Quantum free energy of a cubic–quartic well at T = 1/2

With ħ and Boltzmann's constant 1, H = p²/2 + V on the whole line, and V = (1/2)x⁴ + x³ + (3/4)x². Bound F = −T ln Z, where Z = tr e^(−H/T).

Bounds are rounded outwards (lower ones down, upper ones up), and the gaps between them come from the printed numbers, unless stated otherwise.

Take a Gaussian state centred at −3/8 with variances 3/8 in x and 4/5 in p. By Wick, ⟨x⁴⟩ ≈ 0.75806, ⟨x³⟩ ≈ −0.47461 and ⟨x²⟩ ≈ 0.51563, so ⟨H⟩ ≈ 0.40000 + 0.37903 − 0.47461 + 0.38672 ≈ 0.69114. The variances' product is (n + ½)² = 3/10, and that Bose occupation n gives the entropy S = (n + 1)ln(n + 1) − n ln n ≈ 0.19403. Any state has ⟨H⟩ − TS ≥ F (Gibbs–Bogoliubov), so F ≤ 0.5942.

Oscillator states |n⟩ of frequency 3/2 about −3/8 have ⟨H⟩ ≈ 0.33333n² + 1.1146n + 0.61991, whose lowest values are 0.620, 2.068, 4.182, 6.964, 10.412. By Peierls's inequality their Boltzmann factors sum to at most Z, so all those with n ≤ 39 together give F ≤ 0.5927.

From below, V = (7/12)x² + (1/3)x − 1/18 + P with P = (1/2)(x² + x − 1/3)² ≥ 0. Dropping P lowers every level, and leaves a harmonic well with floor −13/126 at −2/7 and ω² = 7/6. The floor plus T ln(2 sinh(ω/2T)), about −0.1032 + 0.4788, gives F ≥ 0.3756.

Golden–Thompson, tr e^(A+B) ≤ tr e^A e^B, puts F above its classical value: Z ≤ √(T/2π) ∫e^(−V/T). The first factor is 0.2821, and interval arithmetic puts the integral at most 1.5674, so F ≥ 0.4080. Keeping ω²(x + 1/3)²/2 with the kinetic energy, for ω = 4/3, Mehler's kernel gives Z ≤ √(ω/(2π sinh(ω/T))) ∫exp((κ(x + 1/3)² − V)/T) with κ = ω²/2 − Tω tanh(ω/2T) ≈ 0.3088. The first factor is 0.17214, and with κ unrounded the integral is at most 1.977, so F ≥ 0.5389.

Jensen's inequality for paths about their centroid (Feynman–Hibbs) smears V with variance 1/(12T) = 1/6 into (1/2)x⁴ + x³ + (5/4)x² + (1/2)x + 1/6. The same formula then bounds Z from below, with an integral of at least 1.0746, so F ≤ 0.5968. Binding paths to their centroid with frequency ω = 3/2 (Feynman–Kleinert) cuts the variance to v = (T/ω²)(u coth u − 1) ≈ 0.14604, where u = ω/2T, and adds T ln(sinh u/u) − ω²v/2 ≈ 0.0109. The potential is then about 0.5x⁴ + x³ + 1.188x² + 0.4381x + 0.1524. Unrounded, it gives an integral of at least 1.1056, so F ≤ 0.5826.

Another split, picked for its gap in a larger basis, is V = (9/4)x² + 2x − 2 + P with P = (1/2)(x² + x − 2)². Now keep P, and let Π project on the harmonic well's lowest states. The levels of ΠHΠ bound F from above. Replacing P by the smaller PΠ(ΠPΠ)⁻¹ΠP (Bazley–Fox) bounds it from below, and changes only finitely many harmonic levels, so the rest sum exactly. Gaps are relative to the estimated mean energy above V's minimum, Δ ≈ 0.694.
states | F ≥ | F ≤ | gap/Δ | time
2 | 0.545 | 0.662 | 17% | <0.01 s
4 | 0.5758 | 0.5781 | 0.33% | <0.01 s
6 | 0.57622 | 0.57685 | 0.091% | <0.01 s
8 | 0.576283 | 0.576334 | 0.0073% | <0.01 s
12 | 0.5762925 | 0.5762937 | 0.00017% | <0.01 s
16 | 0.5762926 | 0.5762927 | 1.4×10⁻⁵% | <0.01 s
With 8 states the first levels lie in [0.6075, 0.6076], [1.9915, 1.9918], [3.8188, 3.8197], [5.912, 5.918], [8.20, 8.32]. With the first split, 12 states would leave an unrounded gap of 0.018% of Δ.

These are the bounds on F over a range of temperatures, with each simple method's parameters chosen anew.
T | harmonic: F ≥ | classical: F ≥ | Mehler: F ≥ | 16 states | Gaussian: F ≤ | Peierls: F ≤ | Hibbs: F ≤ | Kleinert: F ≤
2 | −1.086 | −0.655 | −0.594 | [−0.571, −0.570] | −0.481 | −0.514 | −0.569 | −0.570
1 | 0.056 | 0.229 | 0.316 | [0.347, 0.348] | 0.388 | 0.377 | 0.354 | 0.351
1/2 | 0.375 | 0.408 | 0.538 | [0.576, 0.577] | 0.595 | 0.593 | 0.597 | 0.583
1/4 | 0.433 | 0.361 | 0.553 | [0.606, 0.607] | 0.621 | 0.620 | 0.699 | 0.617
1/8 | 0.437 | 0.267 | 0.533 | [0.607, 0.608] | 0.621 | 0.620 | 1.101 | 0.620